Barta's rule for the spin-1/2 XXZ model on a graph of six sites and nine bonds

The bonds ⟨ij⟩ are 1–2, 2–3, 2–4, 2–5, 2–6, 3–6, 4–5, 4–6, 5–6. H = Σ J [SᵢˣSⱼˣ + SᵢʸSⱼʸ + Δ SᵢᶻSⱼᶻ], in the sector whose total Sᶻ is N below its maximum. Does Barta's rule, that E₀ ≥ min Hψ/ψ for positive ψ, apply to the lowest level E₀ of the sector named? Enclose that level.
  (a) N = 3; J = 4; Δ = 1; even under the site swap (4 5) and even under ↑ ↔ ↓
  (b) N = 3; J = 8 on 1–2, 2–3 and 4 elsewhere; Δ = 0; even under the site swap (4 5) and even under ↑ ↔ ↓

Bounds are rounded outwards (lower ones down, upper ones up). Percentages come from the rounded numbers as printed.

(a) The amplitudes (with their weights) are ψ₁ on ↓↓↓↑↑↑ (2), ψ₂ on ↓↓↑↓↑↑ (4), ψ₃ on ↓↓↑↑↑↓ (2), ψ₄ on ↓↑↓↓↑↑ (4), ψ₅ on ↓↑↓↑↑↓ (2), ψ₆ on ↓↑↑↓↓↑ (2), ψ₇ on ↓↑↑↓↑↓ (4). The weight w counts the configurations that share an amplitude, up to a sign. H is symmetric for the squared norm Σ wψ², and ⟨H⟩ = Σ wψ(Hψ)/Σ wψ². Now
  (Hψ)₁ = ψ₁ + 2ψ₃ + 4ψ₄ + 2ψ₅
  (Hψ)₂ = ψ₂ + 2ψ₃ + 2ψ₄ + 2ψ₆ + 2ψ₇
  (Hψ)₃ = 2ψ₁ + 4ψ₂ − 3ψ₃ + 2ψ₅ + 4ψ₇
  (Hψ)₄ = 2ψ₁ + 2ψ₂ − ψ₄ + 2ψ₅ + 4ψ₇
  (Hψ)₅ = 2ψ₁ + 2ψ₃ + 4ψ₄ − ψ₅ + 2ψ₆
  (Hψ)₆ = 4ψ₂ + 2ψ₅ − ψ₆ + 4ψ₇
  (Hψ)₇ = 2ψ₂ + 2ψ₃ + 4ψ₄ + 2ψ₆ − ψ₇
The rule needs every off-diagonal element of H to be negative or zero. Around ψ₃ → ψ₁ → ψ₅ → ψ₃ the elements are 2, 2, 2. An odd number are positive, and changing the signs of amplitudes keeps the elements' product. So they cannot all be made negative, and the rule does not apply.

For an upper bound, ψ = (−1, −1, 3, 2, −2, 2, −2) has Hψ = (9, 9, −27, −18, 18, −18, 18) and ⟨H⟩ = (−18 − 36 − 162 − 144 − 72 − 72 − 144)/(2 + 4 + 18 + 16 + 8 + 8 + 16) = −9. Yet (1, 1, 1, 1, 1, 1, 1) goes to (9, 9, 9, 9, 9, 9, 9), from which the rule would give the false E₀ ≥ 9.

Making every off-diagonal element negative can only lower E₀, as replacing ψ by |ψ| shows, and then the rule holds. That matrix maps (5, 5, 9, 7, 7, 7, 7) to (−55, −55, −99, −69, −77, −69, −77), so E₀ ≥ −11. Completing squares keeps the signs:
  ⟨ψ|H + 9|ψ⟩ = (2ψ₂ + ψ₅ + 4ψ₆ + 2ψ₇)² + (4/5)(5ψ₁ + ψ₃ + 2ψ₄ + ψ₅)² + (8/35)(5ψ₂ + 7ψ₃ − ψ₄ + 2ψ₅ + 5ψ₇)² + (8/175)(8ψ₂ + 25ψ₄ + 6ψ₅ + 15ψ₇)² + (3/25)(−6ψ₂ − 7ψ₅ + 10ψ₇)² + (144/25)(−2ψ₂ + ψ₅)² ≥ 0,
so E₀ ≥ −9. The bounds meet, so E₀ = −9.

(b) Now
  (Hψ)₁ = 2ψ₃ + 4ψ₄ + 2ψ₅
  (Hψ)₂ = 2ψ₂ + 2ψ₃ + 4ψ₄ + 2ψ₆ + 2ψ₇
  (Hψ)₃ = 2ψ₁ + 4ψ₂ + 4ψ₅ + 4ψ₇
  (Hψ)₄ = 2ψ₁ + 4ψ₂ + 2ψ₄ + 2ψ₅ + 6ψ₇
  (Hψ)₅ = 2ψ₁ + 4ψ₃ + 4ψ₄ + 4ψ₆
  (Hψ)₆ = 4ψ₂ + 4ψ₅ + 4ψ₇
  (Hψ)₇ = 2ψ₂ + 2ψ₃ + 6ψ₄ + 2ψ₆ + 2ψ₇
Around ψ₃ → ψ₁ → ψ₅ → ψ₃ the elements are 2, 2, 4, so again the rule does not apply.

For an upper bound, ψ = (3, 5, −9, −7, 10, −9, 6) has Hψ = (−26, −42, 90, 68, −94, 84, −56) and ⟨H⟩ = (−156 − 840 − 1620 − 1904 − 1880 − 1512 − 1344)/(18 + 100 + 162 + 196 + 200 + 162 + 144) = −4628/491 ≤ −9.4256. Yet (1, 2, 2, 2, 2, 2, 2) goes to (16, 24, 26, 30, 26, 24, 28), from which the rule would give the false E₀ ≥ 12.

With its off-diagonal elements made negative, H maps (6, 6, 9, 8, 10, 8, 7) to (−70, −68, −104, −82, −112, −92, −80), so E₀ ≥ −35/3 ≥ −11.6667. Better,
  ⟨ψ|H + 10|ψ⟩ = (4/5)(5ψ₁ + ψ₃ + 2ψ₄ + ψ₅)² + (4/5)(2ψ₂ + 2ψ₅ + 5ψ₆ + 2ψ₇)² + (1/25)(−4ψ₂ + 9ψ₃ + 8ψ₄ + 20ψ₅ − 4ψ₇)² + (2/825)(54ψ₂ − 14ψ₃ + 132ψ₄ + 79ψ₇)² + (2/561)(102ψ₂ + 31ψ₃ − 17ψ₇)² + 7(ψ₃ + 2ψ₇)² + (86/17)ψ₃² ≥ 0,
so E₀ ≥ −10.

Hence −10 ≤ E₀ ≤ −9.4256, a gap of 6.1% of the trial energy's depth below the best unsymmetrized configuration (at 0). Numerically (uncertified) E₀ ≈ −9.4398, so the lower bound has 98% of the slack.